Completing the square for a three-term power-law potential in three dimensions

(a) A particle in three dimensions has H = −∇² + V with V = r²/4 − 10/r + 2/r² (ħ²/2m = 1). E₀ is its lowest energy. Bound E₀ from below by factorizing H, and from above by a trial state.
(b) A particle in three dimensions has H = −∇² + V with V = r²/4 − 10/r + 4/r² (ħ²/2m = 1). E₀ is its lowest energy with angular momentum ℓ = 1. The rest is as in (a).
(c) A particle in three dimensions has H = −∇² + V with V = r²/4 − 10/r + 8/r² (ħ²/2m = 1). E₀ is its lowest energy with angular momentum ℓ = 3. The rest is as in (a).

Bounds are rounded outwards (lower ones down, upper ones up). Gaps, and the percentages by which bounds miss, come from the rounded numbers as printed.

(a) The ground state has no node, so work among radial states. Here ∇²ψ = ψ″ + 2ψ′/r, with weight r².

For real W(r), integrating ‖ψ′ + Wψ‖² by parts gives H = A†A + U, with A = d/dr + W and U = V + div W − W², where div W = W′ + 2W/r (it is enough to treat ψ that vanish near r = 0). As A†A ≥ 0, E₀ ≥ inf U, and a number lies under U if the difference can be written with no negative term.

With W = a, U = r²/4 − a² + (2a − 10)/r + 2/r², and inf U is largest near a = 1.68. For W = 2,
  div W = 4/r and W² = 4
  U = r²/4 − 4 − 6/r + 2/r²
  r²(U + 17/2) = r⁴/4 + 9r²/2 − 6r + 2 = (9/2)(r − 2/3)² + r⁴/4 ≥ 0
so E₀ ≥ −17/2 = −8.5.

With W = b + a/r, U = r²/4 − b² + (−2ab + 2b − 10)/r + (−a² + a + 2)/r², and inf U is largest near a = −1.00 and b = 2.56. For W = 31/12 − 1/r,
  div W = 31/(6r) − 1/r² and W² = 961/144 − 31/(6r) + 1/r²
  U = r²/4 − 961/144 + 1/(3r)
  r(U + 6151/1008) = r³/4 − 4r/7 + 1/3 = (r − 7/8)²(r/4 + 2729/6272) + (15/6272)(r − 7/24)² ≥ 0
so E₀ ≥ −6151/1008 > −6.1022.

Upper bound. The mean energy of any trial state is at least E₀. The state ψ = r e^(−ar) has ⟨rⁿ⁺¹⟩/⟨rⁿ⟩ = (n + 5)/(2a), and kinetic energy a²/3. So ⟨H⟩ = a²/3 + 15/(8a²) − 5a + 2a²/3, which has a minimum near a = 2.61, and a = 13/5 gives E₀ ≤ 169/75 + 375/1352 − 13 + 338/75 < −5.9626.

So −6.1022 ≤ E₀ ≤ −5.9626, a gap of 2.2% of the zero-point energy (6.49). Numerically (uncertified) E₀ ≈ −5.96724. On the same scale the lower bounds −8.5000 and −6.1022 miss it by 39% and 2.1%, and the upper by 0.071%. In the numerical state, and for the last W, ⟨A†A⟩ makes up 3% of E₀ + 6151/1008 and ⟨U + 6151/1008⟩ the other 97%.

(b) Writing ψ = rYf(r), with Y a spherical harmonic, makes f a radial function in 5 dimensions, with ∇²f = f″ + 4f′/r and weight r⁴.

For real W(r), integrating ‖f′ + Wf‖² by parts gives H = A†A + U, with A = d/dr + W and U = V + div W − W², where div W = W′ + 4W/r (it is enough to treat f that vanish near r = 0).

With W = a, U = r²/4 − a² + (4a − 10)/r + 4/r², and inf U is largest near a = 1.42. For W = 3/2,
  div W = 6/r and W² = 9/4
  U = r²/4 − 9/4 − 4/r + 4/r²
  r²(U + 31/12) = r⁴/4 + r²/3 − 4r + 4 = (1/4)(r² − 2)² + (4/3)(r − 3/2)² ≥ 0
so E₀ ≥ −31/12 > −2.584.

With W = b + a/r, U = r²/4 − b² + (−2ab + 4b − 10)/r + (−a² + 3a + 4)/r², and inf U is largest near a = −1.00 and b = 1.96. For W = 2 − 1/r,
  div W = 8/r − 3/r² and W² = 4 − 4/r + 1/r²
  U = r²/4 − 4 + 2/r
  r(U + 17/8) = r³/4 − 15r/8 + 2 = (r − 3/2)²(r/4 + 15/32) + (9/32)(r − 11/6)² ≥ 0
so E₀ ≥ −17/8 = −2.125.

Upper bound. The state f = r e^(−ar) has ⟨rⁿ⁺¹⟩/⟨rⁿ⟩ = (n + 7)/(2a), and kinetic energy 7a²/15. So ⟨H⟩ = 7a²/15 + 7/(2a²) − 10a/3 + 8a²/15, which has a minimum near a = 2.06, and a = 2 gives E₀ ≤ 28/15 + 7/8 − 20/3 + 32/15 = −43/24 < −1.791.

A more flexible state does better. Take f = (1 + 3r/2)φ with φ = r e^(−5r/2), so that f′/φ = −15r/4 + 1/2 + 1/r. Averaging over the normalized φ², ⟨rⁿ⁺¹⟩/⟨rⁿ⟩ = (n + 7)/5, so ⟨1/r²⟩ = 5/6, ⟨1/r⟩ = 5/6, ⟨r⟩ = 7/5, ⟨r²⟩ = 56/25, ⟨r³⟩ = 504/125 and ⟨r⁴⟩ = 1008/125. Then
  norm = ⟨9r²/4 + 3r + 1⟩ = 126/25 + 21/5 + 1 = 256/25
  kinetic = ⟨225r²/16 − 15r/4 − 29/4 + 1/r + 1/r²⟩ = 63/2 − 21/4 − 29/4 + 5/6 + 5/6 = 62/3
  potential = ⟨9r⁴/16 + 3r³/4 + r²/4 − 45r/2 − 21 + 2/r + 4/r²⟩ = 567/125 + 378/125 + 14/25 − 63/2 − 21 + 5/3 + 10/3 = −1969/50
and E₀ ≤ (62/3 − 1969/50)/(256/25) = −2807/1536 < −1.827.

So −2.125 ≤ E₀ ≤ −1.827, a gap of 7.0% of the height above the bottom of the well (4.26). Numerically (uncertified) E₀ ≈ −1.8344. On the same scale the lower bounds −2.584 and −2.125 miss it by 18% and 6.8%, and the upper bounds −1.791 and −1.827 by 1.0% and 0.17%. In the numerical state, and for the last W, ⟨A†A⟩ makes up 10% of E₀ + 17/8 and ⟨U + 17/8⟩ the other 90%.

(c) Writing ψ = r³Yf(r), with Y a spherical harmonic, makes f a radial function in 9 dimensions, with ∇²f = f″ + 8f′/r and weight r⁸.

For real W(r), integrating ‖f′ + Wf‖² by parts gives H = A†A + U, with A = d/dr + W and U = V + div W − W², where div W = W′ + 8W/r (it is enough to treat f that vanish near r = 0).

With W = a, U = r²/4 − a² + (8a − 10)/r + 8/r², and inf U is largest near a = 1.55. For W = 3/2,
  div W = 12/r and W² = 9/4
  U = r²/4 − 9/4 + 2/r + 8/r²
  r²(U − 11/8) = r⁴/4 − 29r²/8 + 2r + 8 = (r − 5/2)²(r²/4 + 5r/4 + 1/16) + (r − 11/4)² + 3/64 ≥ 0
so E₀ ≥ 11/8 = 1.375.

Upper bound. The state f = r e^(−a²r²/2) has ⟨rⁿ⁺²⟩/⟨rⁿ⟩ = (n + 11)/(2a²) and ⟨r⟩ = 256/(63√π·a), and kinetic energy 67a²/18. So ⟨H⟩ = 67a²/18 + 11/(8a²) − 512a/(63√π) + 16a²/9, which has a minimum near a = 0.839, and a = 5/6 gives E₀ ≤ 1675/648 + 99/50 − 1280/(189√π) + 100/81 < 1.979.

A more flexible state does better. Take f = (1 − r/6)φ with φ = r^(8/3) e^(−7r/3), so that f′/φ = 7r/18 − 53/18 + 8/(3r). Averaging over the normalized φ², ⟨rⁿ⁺¹⟩/⟨rⁿ⟩ = (3n + 43)/14, so ⟨1/r²⟩ = 49/370, ⟨1/r⟩ = 7/20, ⟨r⟩ = 43/14, ⟨r²⟩ = 989/98, ⟨r³⟩ = 989/28 and ⟨r⁴⟩ = 12857/98. Then
  norm = ⟨r²/36 − r/3 + 1⟩ = 989/3528 − 43/42 + 1 = 905/3528
  kinetic = ⟨49r²/324 − 371r/162 + 3481/324 − 424/(27r) + 64/(9r²)⟩ = 989/648 − 2279/324 + 3481/324 − 742/135 + 1568/1665 = 5447/7992
  potential = ⟨r⁴/144 − r³/12 + r²/4 − 5r/18 + 32/9 − 38/(3r) + 8/r²⟩ = 12857/14112 − 989/336 + 989/392 − 215/252 + 32/9 − 133/30 + 196/185 = −13495/74592
and E₀ ≤ (5447/7992 − 13495/74592)/(905/3528) < 1.952.

So 1.375 ≤ E₀ ≤ 1.952, a gap of 13% of the height above the bottom of the well (4.52). Numerically (uncertified) E₀ ≈ 1.9457. On the same scale the lower bound misses it by 13%, and the upper bounds 1.979 and 1.952 by 0.74% and 0.14%. In the numerical state, ⟨A†A⟩ makes up 24% of E₀ − 11/8 and ⟨U − 11/8⟩ the other 76%.